A donor with mass ratio 0.5 in a cavity of radius 1.5: a moment bootstrap for the energy, and which identities to add

An electron moves at distance r from a charge 1 fixed at the origin, and at distance ρ from the z axis. Its mass is 0.5 along z and 1 across, so throughout, the z terms of ∇² and of products of gradients are divided by 0.5. A hard wall confines it to r ≤ 1.5. E is the ground-state energy. In the crystal's effective atomic units
  H = −∇²/2 + V, with V = −1/r.
A large variational calculation gives E ≈ 1.17134 (computed). The task is to prove a lower bound without a basis set.

The configurations are 0 ≤ ρ ≤ r ≤ 1.5. The lowest state is unique and has no nodes, so it is a function of r and ρ. With Δ = ∇²,
  |∇r|² = 2 − ρ²/r², |∇ρ|² = 1, ∇r·∇ρ = ρ/r, Δr = 2/r + ρ²/r³, Δρ = 1/ρ.

Let ψ be the lowest state, ⟨X⟩ the mean of X with weight |ψ|², and g = ∇ ln ψ. For any function f, ⟨f(H − E)⟩ = 0, which after integrating by parts reads
  ⟨f|g|²/2 + f(V − E) − Δf/4⟩ = 0.
For any vector field Y, integrating by parts gives
  ⟨Y·g + div Y/2⟩ = 0,
where div(h∇v) = ∇h·∇v + hΔv. Here Y and ∇f must stay bounded near the charges, have no jumps, and grow at most like a power, so that no boundary term is left. The bootstrap keeps a few of these identities, forgets that they come from a wave function, and allows any probability distribution of the configuration and of g that satisfies them. The bound is the lowest energy of any allowed distribution. An identity that this distribution already satisfies can't improve it alone. One that it violates may not either, if other distributions tie with it. To prove a bound, add the identities with multipliers, so that f and Y become sums. Completing the square in g gives
  ⟨f(V − E) − Δf/4 + div Y/2 − |Y|²/(2f)⟩ ≤ 0, provided that f ≥ 0.
So if the function in these brackets is nowhere negative with E₀ in place of E, then (E − E₀)⟨f⟩ ≥ 0, and E ≥ E₀. “Proved” means that this was verified rigorously for all configurations by Bernstein subdivision. Proved bounds are rounded down, and the gaps and their percentages come from the bounds and E as printed. Limits are for ε → 0⁺, and a vanishing probability can still add to a mean that is large there. The distributions are rounded, so they meet even the kept identities only to within about 3% of their terms.

Each round scans a list of 16 simple identities for single additions, taking each f with its matching Y. It also looks for groups, by adding all the identities up to some degree and, if they gain, dropping the least useful in turn. It sets aside additions that gain too little, are numerically doubtful, or would bring more than 6 new identities or 17 in all. Of the rest it keeps the one with the largest estimate of ln(old gap/new gap)/(n + 1), even if another has a better bound. Here n is the number of identities added, and the gap is to the computed E. Any other additions shown are picked afterwards, and only if their bounds are worse and don't nearly tie. The tests on the distributions also come afterwards, and play no part in the choice.

Start with (1) and (2):
  (1) f = 1: ⟨|g|²⟩/2 − ⟨1/r⟩ − E = 0.
  (2) Y = ∇r: ⟨∇r·g⟩ + ⟨1/r⟩ + ⟨ρ²/r³⟩/2 = 0.
With f = 1 and Y = ∇r, E ≥ −1 is proved, which leaves a gap of 2.2 to the computed E.
The allowed distribution with the lowest energy is about this one (computed), which no wave function has:
  probability 1 at r = 0.5, ρ = 0 (along the axis), with g = −∇r

Round 1. Some of the candidate identities, tested on this distribution with E = −1:
  (3) Y = r∇r: ⟨r∇r·g⟩ + 2 = 0.
    Here the left side is −1.00 + 2.00 ≈ 1.00.
  (4) Y = ρ²∇r: ⟨ρ²∇r·g⟩ + 2⟨ρ²/r⟩ + ⟨ρ⁴/r³⟩/2 = 0.
    Here the left side is 0 + 0 + 0 ≈ 0.00.
  (5) Y = ρ∇ρ: ⟨ρ∇ρ·g⟩ + 1 = 0.
    Here the left side is 0 + 1.00 ≈ 1.00.
  (6) f = r: ⟨r|g|²⟩/2 − ⟨1/r⟩/2 − ⟨ρ²/r³⟩/4 − 1 − E⟨r⟩ = 0.
    Here the left side is 0.50 − 1.00 + 0 − 1.00 + 0.50 ≈ −1.00.
  (7) Y = rρ∇ρ: ⟨rρ∇ρ·g⟩ + ⟨r⟩ + ⟨ρ²/r⟩/2 = 0.
    Here the left side is 0 + 0.500 + 0 ≈ 0.500.
  (8) f = r²: ⟨r²|g|²⟩/2 − 2 − ⟨r⟩ − E⟨r²⟩ = 0.
    Here the left side is 0.25 − 2.00 − 0.50 + 0.25 ≈ −2.00.
  (9) Y = r²∇r: ⟨r²∇r·g⟩ + 3⟨r⟩ − ⟨ρ²/r⟩/2 = 0.
    Here the left side is −0.50 + 1.50 + 0 ≈ 1.00.
Adding identities to those kept so far would give (computed):
  (3): no gain (meaning under about 1% of what is left to gain)
  (4): no gain
  (5), (6), (7), (8) and (9): E ≥ 0.21
  (5): E ≥ −0.58
Keep (5), (6), (7), (8) and (9). Leaving one of them out would give, for example (computed):
  (5), (6), (7) and (9) alone: E ≥ −0.50
  (5), (6), (7) and (8) alone: E ≥ −0.36
With f = 1 + 2.05r − 1.8r² and Y = (2.079 − 0.9r²)∇r + (2ρ − 1.3rρ)∇ρ, E ≥ 0.18 is proved, which leaves a gap of 0.99.

Round 2. Some of the candidate identities:
  (10) Y = r³∇r: ⟨r³∇r·g⟩ + 4⟨r²⟩ − ⟨ρ²⟩ = 0.
  (11) f = r³: ⟨r³|g|²⟩/2 − 9⟨r⟩/2 + 3⟨ρ²/r⟩/4 − ⟨r²⟩ − E⟨r³⟩ = 0.
  (12) f = ρ²: ⟨ρ²|g|²⟩/2 − 1 − ⟨ρ²/r⟩ − E⟨ρ²⟩ = 0.
Adding identities to those kept so far would give (computed):
  (4): no gain
  (3): no gain
  (3), (10) and (11): E ≥ 0.45
  (4) and (12): no gain
Keep (3), (10) and (11). Leaving one of them out would give, for example (computed):
  (3) and (10) alone: E ≥ 0.24
  (3) and (11) alone: E ≥ 0.31
With f = 1 − 0.69r + 3.5r² − 2.3r³ and Y = (0.767 + 2r + 1.5r² − 2r³)∇r + (1.86ρ − 1.2rρ)∇ρ, E ≥ 0.42 is proved, which leaves a gap of 0.75.
One more round was tried, but did not end in a better proved bound.

With 10 identities, the gap is 35% of the first one.